Counting the bound states of a well behind a barrier

In the continuum in three dimensions, H = −∇² + V(r) (ħ = 1, mass ½), with V(r) = 40(r² − 2)e^(−r²/2). For E = 0, −20 and −40, limit the number N(ℓ) of levels below E with angular momentum ℓ, and the total Σ(2ℓ + 1)N(ℓ).

Limits and their constants are rounded outwards to the digits shown (lower ones down, upper ones up), before being turned into whole counts. The tables' limits and the percentages come from the printed numbers.

In t = ln r, N(ℓ) counts the levels of −d²/dt² − q below −λ², where λ = ℓ + ½ and q = r²(E − V). At E = 0, q = 40r²(2 − r²)e^(−0.5r²), which peaks at r ≈ 0.87 and vanishes at 1.41. As q ≤ 25.78 ≤ 5.5², only ℓ ≤ 4 can count (Hardy). Each nodal interval needs its own share of ∫q₊^p dt, where q₊ = max(q, 0) (Bargmann for p = 1, otherwise Glaser–Martin–Grosse–Thirring):
∫q₊ dt ≈ 29.430, times 1/2, gives N ≤ 14.72/λ
∫q₊² dt ≈ 517.32, times 3/16, gives N ≤ 97.00/λ³
∫q₊⁴ dt ≈ 239060, times 945/8192, gives N ≤ 27580/λ⁷
Solvable wells in t, with y ∝ r^b, give both limits. Morse's c + A(2y − y²) has ⌈(√A − √(λ² − c))/|b| − ½⌉ levels. Pöschl and Teller's c + Ay/(1 + y)² has ⌈(√(A + b²/4) − 2√(λ² − c))/b − ½⌉ levels. A negative count means none. Interval arithmetic proves:
(a) Aimed at ℓ = 3, y = (r/0.87)^(5/4) allows q ≥ −13.93 + 39(2y − y²), so N ≥ ⌈4.495 − 4√(λ² + 13.93)/5⌉.
(b) Aimed at ℓ = 0, y = (r/0.91)² allows q ≥ 25(2y − y²), so N ≥ ⌈2.000 − λ/2⌉.
(c) Aimed at ℓ = 3, y = (r/0.82)⁴ allows q ≤ 7.12 + 80y/(1 + y)², so N ≤ ⌈1.792 − √(λ² − 7.12)/2⌉ for λ² > 7.12.
(d) Aimed at ℓ = 0, y = (r/0.77)^(5/2) allows q ≤ 0.15 + 108y/(1 + y)², so N ≤ ⌈3.687 − 4√(λ² − 0.15)/5⌉.
The table has the three integral limits that depend on λ, which are to be rounded down, and the lettered ones, which are to be rounded up. Then come the range that all the limits prove, and the true N from a validated node count.
ℓ | p=1 | p=2 | p=4 | (a) | (b) | (c) | (d) | proved | N
0 | 29.5 | 776 | 3540000 | 1.48 | 1.75 | none | 3.44 | 2–4 | 3
1 | 9.82 | 28.8 | 1620 | 1.27 | 1.25 | none | 2.53 | 2–3 | 2
2 | 5.89 | 6.21 | 45.2 | 0.90 | 0.75 | none | 1.72 | 1–2 | 2
3 | 4.21 | 2.27 | 4.29 | 0.40 | 0.25 | 0.66 | 0.91 | 1 | 1
4 | 3.28 | 1.07 | 0.74 | −0.19 | −0.25 | −0.01 | 0.11 | 0 | 0
The total, 26, is bracketed by 2 + 6 + 5 + 7 = 20 and 4 + 9 + 10 + 7 = 30. For ℓ ≤ 4, Bargmann alone allows 136, and all the integrals 95. Numerically, as λ rises from ½, N drops at λ ≈ 0.64, 2.51 and 4.26. These have Σλ ≈ 7.41 and Σλ³ ≈ 93.38, which are 50% and 96% of their Lieb–Thirring limits, 14.72 and 97.00.

At E = −20, q = (80r² − 40r⁴)e^(−0.5r²) − 20r², which peaks at r ≈ 0.70 and vanishes at 1.06. As q ≤ 13.37 ≤ 4.5², only ℓ ≤ 3 can count. The integrals are about 14.3903, 130.02 and 16071, so N ≤ 7.196/λ, 24.38/λ³ and 1854/λ⁷.
(a) Aimed at ℓ = 2, y = (r/0.7)^(3/2) allows q ≥ −4.75 + 18(2y − y²), so N ≥ ⌈2.328 − 2√(λ² + 4.75)/3⌉.
(b) Aimed at ℓ = 0, y = (r/0.7)² allows q ≥ 13(2y − y²), so N ≥ ⌈1.302 − λ/2⌉.
(c) Aimed at ℓ = 2, y = (r/0.65)⁴ allows q ≤ 3.19 + 44y/(1 + y)², so N ≤ ⌈1.233 − √(λ² − 3.19)/2⌉ for λ² > 3.19.
(d) Aimed at ℓ = 0, y = (r/0.55)³ allows q ≤ 0.19 + 68y/(1 + y)², so N ≤ ⌈2.294 − 2√(λ² − 0.19)/3⌉.
ℓ | p=1 | p=2 | p=4 | (a) | (b) | (c) | (d) | proved | N
0 | 14.4 | 196 | 238000 | 0.83 | 1.05 | none | 2.14 | 2–3 | 2
1 | 4.80 | 7.23 | 109 | 0.56 | 0.55 | none | 1.34 | 1–2 | 1
2 | 2.88 | 1.57 | 3.04 | 0.11 | 0.05 | 0.36 | 0.66 | 1 | 1
3 | 2.06 | 0.57 | 0.29 | −0.43 | −0.45 | −0.27 | −0.02 | 0 | 0
The total, 10, is bracketed by 2 + 3 + 5 = 10 and 3 + 6 + 5 = 14.

At E = −40, q = (80r² − 40r⁴)e^(−0.5r²) − 40r², which peaks at r ≈ 0.54 and vanishes at 0.794. As q ≤ 5.56 ≤ 2.5², only ℓ ≤ 1 can count. The integrals are about 5.7907, 21.634 and 460.99, so N ≤ 2.896/λ, 4.057/λ³ and 53.18/λ⁷.
(a) Aimed at ℓ = 0, y = (r/0.54)² allows q ≥ 5.5(2y − y²), so N ≥ ⌈0.672 − λ/2⌉.
(b) Aimed at ℓ = 1, y = (r/0.49)⁴ allows q ≤ 1.01 + 20.4y/(1 + y)², so N ≤ ⌈0.735 − √(λ² − 1.01)/2⌉ for λ² > 1.01.
(c) Aimed at ℓ = 0, y = (r/0.46)³ allows q ≤ 0.15 + 24.4y/(1 + y)², so N ≤ ⌈1.221 − 2√(λ² − 0.15)/3⌉.
ℓ | p=1 | p=2 | p=4 | (a) | (b) | (c) | proved | N
0 | 5.80 | 32.5 | 6810 | 0.42 | none | 1.02 | 1–2 | 1
1 | 1.94 | 1.21 | 3.12 | −0.08 | 0.18 | 0.26 | 0–1 | 0
The total, 1, is bracketed by 1 and 2 + 3 = 5.